A trapped atom with Weyl spin–orbit coupling

A spin-½ particle in three continuum dimensions has H = ½p² + ½r² + ½σ·p + ½σ·L, with Pauli matrices σ and ħ = m = 1. Enclose E, the second level of total angular momentum J = 3/2.

Bounds, including intermediate ones, are rounded outwards (lower ones down, upper ones up). Relative gaps and percentages come from the printed numbers.

The oscillator states (n, ℓ) in this sector have ℓ = 1 or 2, and energy 2n + ℓ + 3/2. On them σ·L = 1 and −3. The term in σ·p joins (n, 1) to (n, 2), with the squared element 0.25(n + 5/2), and (n, 2) to (n + 1, 1), with 0.25(n + 1). The sector is a chain with energies aᵢ and bonds bᵢ from i to i + 1:
i | n, ℓ | aᵢ | bᵢ²
0 | 0, 1 | 3 | 0.625
1 | 0, 2 | 2 | 0.25
2 | 1, 1 | 5 | 0.875
3 | 1, 2 | 4 | 0.5
4 | 2, 1 | 7 | 1.125
5 | 2, 2 | 6 | 0.75
6 | 3, 1 | 9 | 1.375
7 | 3, 2 | 8 | 1
8 | 4, 1 | 11 | 1.625
9 | 4, 2 | 10 | 1.25

Cutting the chain gives upper bounds. For lower bounds, Cauchy–Schwarz trades each bond b of the tail for shifts −w and −b²/w of its two sites. If the tail then stays above ε, there are at most as many levels below ε as negative pivots dᵢ = aᵢ − ε − bᵢ²/dᵢ₊₁.

Keep 4 sites, with w alternating between 0.16 and 0.44 from b₃ on. Site 4 becomes 7 − 0.44 − 0.5/0.16 ≥ 3.435, and site 5 becomes 6 − 0.16 − 1.125/0.44 ≥ 3.283. Every two sites these rise by 0.44 and 1.4. At ε = 3.262:
  d₃ = 0.738 − 0.16 ≈ 0.578
  d₂ = 1.738 − 0.875/0.578 ≈ 0.224159
  d₁ = −1.262 − 0.25/0.224159 ≈ −2.37728
  d₀ = −0.262 + 0.625/2.37728 ≈ 0.00091
With one negative pivot, E ≥ 3.262. The plain cut at ε = 3.320 has
  d₃ = 0.68
  d₂ = 1.68 − 0.875/0.680 ≈ 0.393235
  d₁ = −1.32 − 0.25/0.393235 ≈ −1.95575
  d₀ = −0.32 + 0.625/1.95575 ≈ −0.00043
With two negative pivots, E ≤ 3.320.

Keep 8 sites, with w alternating between 0.14 and 0.25 from b₇ on. Site 8 becomes 11 − 0.25 − 1/0.14 ≥ 3.60714285, and site 9 becomes 10 − 0.14 − 1.625/0.25 ≥ 3.36000000. Every two sites these rise by 0.21 and 1.0. At ε = 3.26620355:
  d₇ = 4.73379645 − 0.14 ≈ 4.593796
  d₆ = 5.73379645 − 1.375/4.593796 ≈ 5.4344797
  d₅ = 2.73379645 − 0.75/5.4344797 ≈ 2.59578876
  d₄ = 3.73379645 − 1.125/2.59578876 ≈ 3.30040217
  d₃ = 0.73379645 − 0.5/3.30040217 ≈ 0.5822997613
  d₂ = 1.73379645 − 0.875/0.5822997613 ≈ 0.231133976
  d₁ = −1.26620355 − 0.25/0.231133976 ≈ −2.34782731
  d₀ = −0.26620355 + 0.625/2.34782731 ≈ 0.000000015
With one negative pivot, E ≥ 3.26620355. The plain cut at ε = 3.26620432 has
  d₇ = 4.73379568
  d₆ = 5.73379568 − 1.375/4.73379568 ≈ 5.4433310945
  d₅ = 2.73379568 − 0.75/5.4433310945 ≈ 2.59601240226
  d₄ = 3.73379568 − 1.125/2.59601240226 ≈ 3.30043873647
  d₃ = 0.73379568 − 0.5/3.30043873647 ≈ 0.58230066981
  d₂ = 1.73379568 − 0.875/0.58230066981 ≈ 0.2311355503
  d₁ = −1.26620432 − 0.25/0.2311355503 ≈ −2.347820712
  d₀ = −0.26620432 + 0.625/2.347820712 ≈ −0.0000000069
With two negative pivots, E ≤ 3.26620432.

In exact arithmetic, with gaps relative to the oscillator energy 1:
sites | first w | lower | upper | relative gap | seconds
2 | 0.35 | 2.97 | 3.44 | 0.47 | 0.03
3 | 1.7 | 3.18 | 3.41 | 0.23 | 0.03
4 | 0.16 | 3.262 | 3.320 | 0.058 | 0.03
5 | 0.44 | 3.2660 | 3.2739 | 0.0079 | 0.04
6 | 0.14 | 3.26619 | 3.26665 | 4.6e-4 | 0.04
8 | 0.14 | 3.26620355 | 3.26620432 | 7.7e-7 | 0.04
10 | 0.14 | 3.26620359107 | 3.26620359159 | 5.2e-10 | 0.04

The eigenstate's weights on sites 0 to 7 are about 0.3239, 0.0367, 0.1719, 0.4436, 0.0204, 0.0034, 8.6e-5 and 5.6e-6 (uncertified). Second-order perturbation theory from site 0 gives 3 + 0.625/1 ≈ 3.625, which is above the best upper bound by 36% of 1.

The lowest level at four values of J:
J | without σ·p | lower | upper
1/2 | 1.5 | 0.83383 | 0.83384
3/2 | 2 | 1.50276 | 1.50277
5/2 | 2.5 | 2.07568 | 2.07569
7/2 | 3 | 2.61541 | 2.61542
Of these, J = 1/2 is the lowest.